Ground state of 10 particles with the logarithmic repulsion −ln r in a 2D quartic trap

10 identical classical particles move in 2 dimensions, each with the energy U = ρ⁴/4 at distance ρ from the centre. Each of the 45 pairs adds v = −ln r, with r the straight-line distance. Enclose the lowest energy E₀ over all configurations.

Bounds are rounded outwards (lower ones down, upper ones up). Gaps come from the printed bounds.

The tangent in r² at r = 2.17 gives v ≥ −0.27473 − 0.10619r² (rounded outwards). As Σ_pairs r² ≤ 10 Σρ², each particle is left with U − 1.0619ρ² ≥ −1.1277, and E₀ ≥ −23.64. A regular 10-gon at ρ = 1.46 has the distances 0.902, 1.716, 2.362, 2.777, 2.92. Unrounded, they give v = 0.102775, −0.540190, −0.859648, −1.02140, −1.07158, with U = 1.1359296, so E₀ ≤ −17.1832.

The best of 600 numerical descents (10 mirror lines), with its particles grouped by ρ, and with distances and energies from the unrounded positions:
particles | ρ | azimuths φ (°) | nearest r | ΣU | Σv within
10 | 1.456 | 0 36 72 108 144 180 216 252 288 324 | 0.9 | 11.250000 | −28.433796
The total, verified and rounded up, gives E₀ ≤ −17.1837.

Let K(x, x′) = Σ_m K_m(ρ, ρ′) cos m(φ − φ′). If each K_m is a positive semidefinite form in a few functions of ρ, then Σ_ij K, with i = j included, is a sum of squares. Subtracting it and sharing the one-body terms among the pairs gives E₀ ≥ 45 min [v − 2K(x, x′) + W(x) + W(x′)] with W = [U − K(x, x)]/9. With functions adapted to the trial configuration above, a semidefinite program picks K at sampled positions, and the minimum is then bounded rigorously on small cells, and far out by the growth of U. Its dual, the relaxed optimum, is a pair distribution that no configuration need have. The table gives its (uncertified) particle count and mean ρ. Gaps are relative to 10a|v′(a)| = 10.0, with a = 0.900 the median nearest distance.
functions for m = 0, 1, … | relaxed optimum | lower bound | gap | seconds
3 1 1 | 10 at 1.47 | −20.00 | 28% | 4.4
3 2 1 1 1 | 10 at 1.46 | −17.765 | 5.8% | 6.1
4 3 2 2 2 1 1 1 | 10 at 1.46 | −17.2044 | 0.21% | 8.5
6 4 4 3 3 3 2 2 1 1 1 | 10 at 1.46 | −17.1850 | 0.013% | 12

A harmonic costs nothing on a thin ring where its own sum vanishes. On the trial's largest row, the unrounded angles give Σ_ij cos m(φ − φ′) = 0, 0, 0, 0, 0, 0, 0, 0, 0, 100 for m = 1 to 10. Most of the best kernel's gap of 0.0013 is lost in passing from sampled positions to whole cells.

In all, −17.1850 ≤ E₀ ≤ −17.1837, a gap of 0.013% against the tangent's 65%.